Building the Kantorovich potential of three electrons on 13 sites of a square lattice

A finite lattice model has three electrons, at most one per site. The sites are A (2,0), B (3,0), C (1,1), D (2,1), E (3,1), F (0,2), G (1,2), H (2,2), J (3,2), K (0,3), L (1,3), M (0,4), P (1,4):

      A B
    C D E
  F G H J
  K L
  M P

The Coulomb pair energy 36/r is rounded to w = 36, 25, 18, 16, 13, 12, 11, 10, 9, 8, 8, 7 at squared distances r² = 1, 2, 4, 5, 8, 9, 10, 13, 17, 18, 20, 25. The mean occupations are ρ = A 0.2, B 0.2, C 0.2, D 0.2, E 0.2, F 0.2, G 0.2, H 0.2, J 0.2, K 0.4, L 0.2, M 0.2, P 0.4. A plan is a mixture of configurations (lists of occupied sites) with these means, and V is the least mean repulsion of any plan. No quantum state with these occupations has less.

The pair energies are
   B  C  D  E  F  G  H  J  K  L  M  P
A 36 25 36 25 13 16 18 16 10 11  8  9
B    16 25 36 10 13 16 18  8 10  7  8
C       36 18 25 36 25 16 16 18 11 12
D          36 16 25 36 25 13 16 10 11
E             11 16 25 36 10 13  8 10
F                36 18 12 36 25 18 16
G                   36 18 25 36 16 18
H                      36 16 25 13 16
J                         11 16 10 13
K                            36 36 25
L                               25 36
M                                  36

Given any potential u on the sites, call a configuration's repulsion minus its sum of u its net energy. If c is the lowest of the 286 net energies, averaging gives V ≥ c + Σ u_i ρ_i. Start from the Hartree potential Σ_{j≠i} w_ij ρ_j, rounded: u = A 48, B 44, C 56, D 62, E 53, F 58, G 67, H 62, J 50, K 53, L 68, M 54, P 47. The lowest is EGM, with c = 40 − 53 − 67 − 54 = −134, so V ≥ −134 + 164.4 = 30.4.

If every lowest configuration has at most k electrons in a set S, but ρ(S) > k, raising u on S by δ gains δ(ρ(S) − k), until a fuller configuration ties. Each step scans many sets for an S with a large gain. It lists the configurations that are lowest, then one that ties with them soonest and its present net energy.
1. S = HJKP has ρ = 1.2 but gets none from EGM. GJM has 1 there, at 44 − 67 − 50 − 54 = −127, so δ = 7. Now u = (48, 44, 56, 62, 53, 58, 67, 69, 57, 60, 68, 54, 54), c = −134, V ≥ 38.8.
2. S = CP has ρ = 0.6 but gets none from EGM, GJM. CJL has 1 there, at 50 − 56 − 57 − 68 = −131, so δ = 3. Now u = (48, 44, 59, 62, 53, 58, 67, 69, 57, 60, 68, 54, 57), c = −134, V ≥ 40.6.
3. S = ABCFGKLMP has ρ = 2.2 but gets 2 from CJL, DFP, EGM, FHP, GJM. AGM has 3 there, at 40 − 48 − 67 − 54 = −129, so δ = 5. Now u = (53, 49, 64, 62, 53, 63, 72, 69, 57, 65, 73, 59, 62), c = −144, V ≥ 41.6.
4. S = ABEFJKLMP has ρ = 2.2 but gets 2 from AGM, AGP, BGM, BGP, CJL, DFP, EGM, FHP, GJM. ALM has 3 there, at 44 − 53 − 73 − 59 = −141, so δ = 3. Now u = (56, 52, 64, 62, 56, 66, 72, 69, 60, 68, 76, 62, 65), c = −150, V ≥ 42.2.
5. S = K has ρ = 0.4 but gets none from AGM, AGP, ALM, BGM, BGP, CJL, DFP, EFP, EGM, FHP, FJP, GJM. AHK has 1 there, at 44 − 56 − 69 − 68 = −149, so δ = 1. Now u = (56, 52, 64, 62, 56, 66, 72, 69, 60, 69, 76, 62, 65), c = −150, V ≥ 42.6.

No set is short now, yet the lowest configurations still can't be mixed into ρ. Maximizing over all potentials at once, a linear program, gives u = (55, 51, 63, 62, 56, 67, 74, 69, 60, 73, 79, 63, 67), c = −153 and V ≥ 42.8. Its lowest configurations do yield a plan, which attains that bound:
probability | configuration | repulsion | sum of u
0.2 | AHK | 18 + 10 + 16 = 44 | 197
0.2 | BGP | 13 + 8 + 18 = 39 | 192
0.2 | CJK | 16 + 16 + 11 = 43 | 196
0.2 | DLM | 16 + 10 + 25 = 51 | 204
0.2 | EFP | 11 + 10 + 16 = 37 | 190
Hence V = 0.2·44 + 0.2·39 + 0.2·43 + 0.2·51 + 0.2·37 = 42.8, which is 39.48 below the mean field, Σ_{i<j} w_ij ρ_i ρ_j = 82.28. Relative to that 39.48, the gap was 31% initially, 10% after step 1, 3.0% after step 3, 1.5% after step 4 and 0.51% after step 5.

Since c doesn't depend on ρ, the same u is a tangent bound for every other density:
charge moved | tangent bound | exact | an optimal plan
0.2 from B to E | 42.8 + 0.2·5 = 43.8 | 43.8 | 0.2 AHK + 0.2 CJK + 0.2 DLM + 0.2 EFP + 0.2 EGP
0.2 from C to B | 42.8 − 0.2·12 = 40.4 | 40.8 | 0.2 AJK + 0.2 BGP + 0.2 BHK + 0.2 DLM + 0.2 EFP
0.2 from G to B | 42.8 − 0.2·23 = 38.2 | 40.2 | 0.2 AJK + 0.2 BCP + 0.2 BHK + 0.2 DLM + 0.2 EFP
0.4 from P to D | 42.8 − 0.4·5 = 40.8 | 48.6 | 0.2 AHK + 0.2 BDL + 0.2 CEK + 0.2 DFJ + 0.2 DGM